Temple's bound as a function of the coupling for a hindered plane rotor

A plane rotor has H = −d²/dθ² + V with V = gP and P = −4 cos θ + cos 2θ, on 2π-periodic functions and in units of its rotational constant. E₀ is its lowest energy. Enclose E₀ by explicit functions of a small g ≥ 0.

Bounds are rounded outwards (lower ones down, upper ones up). Percentage gaps come from the rounded numbers as printed.

The ground state has no node, so work among states even in θ. Put c = cos θ ∈ [−1, 1].

At g = 0, φ = 1 has energy 0 and the next level is 1. As
  P + 3 = 2c² − 4c + 2 = 2(1 − c)² ≥ 0
the next level stays at or above 1 − 3g. Averaging over the normalized measure, ⟨cⁿ⁺²⟩/⟨cⁿ⟩ = (n + 1)/(n + 2) and odd moments vanish, so ⟨c²⟩ = 1/2, ⟨c⁴⟩ = 3/8, ⟨c⁶⟩ = 5/16 and ⟨c⁸⟩ = 35/128. Then
  ⟨P⟩ = ⟨2c² − 4c − 1⟩ = 1 − 1 = 0
  ⟨P²⟩ = ⟨4c⁴ − 16c³ + 12c² + 8c + 1⟩ = 3/2 + 6 + 1 = 17/2
so for g < 1/3, Temple's inequality puts E₀ between η = 0 and η − (17/2)g²/(1 − 3g).

The state ψ = (1 + gh)φ with h = −c²/2 + 4c + 1/4 has ⟨h⟩ = 0 and cancels the first order, leaving (H − η)ψ = g²Rφ with R = Ph = −c⁴ + 10c³ − 15c² − 5c − 1/4. Here
  ⟨h²⟩ = ⟨c⁴/4 − 4c³ + 63c²/4 + 2c + 1/16⟩ = 3/32 + 63/8 + 1/16 = 257/32
  ⟨R⟩ = ⟨−c⁴ + 10c³ − 15c² − 5c − 1/4⟩ = −3/8 − 15/2 − 1/4 = −65/8
  ⟨hR⟩ = ⟨c⁶/2 − 9c⁵ + 189c⁴/4 − 55c³ − 189c²/8 − 9c/4 − 1/16⟩ = 5/32 + 567/32 − 189/16 − 1/16 = 6
  ⟨R²⟩ = ⟨c⁸ − 20c⁷ + 130c⁶ − 290c⁵ + 251c⁴/2 + 145c³ + 65c²/2 + 5c/2 + 1/16⟩ = 35/128 + 325/8 + 753/16 + 65/4 + 1/16 = 13347/128
So the squared norm is N = 1 + 257g²/32, and the form of H − η is q = 6g³ − 65g²/8. With Δ = 1 − 3g, Temple's inequality reads (Δq − g⁴⟨R²⟩)/(ΔN − q) ≤ E₀ − η ≤ q/N while ΔN > q, that is
  (−65g²/8 + 243g³/8 − 15651g⁴/128)/(1 − 3g + 517g²/32 − 963g³/32) ≤ E₀ − η ≤ (6g³ − 65g²/8)/(1 + 257g²/32)
Both sides start with the second-order term −65g²/8.

At three couplings, the last bounds on E₀ and their gap as a share of the second-order term are
g | lower | upper | numerical (uncertified) | size of that term | gap
1/31 | −0.008235 | −0.008184 | −0.008200 | 0.00845 | 0.60%
1/12 | −0.05297 | −0.05015 | −0.05099 | 0.0564 | 5.0%
1/6 | −0.222 | −0.161 | −0.177 | 0.226 | 27%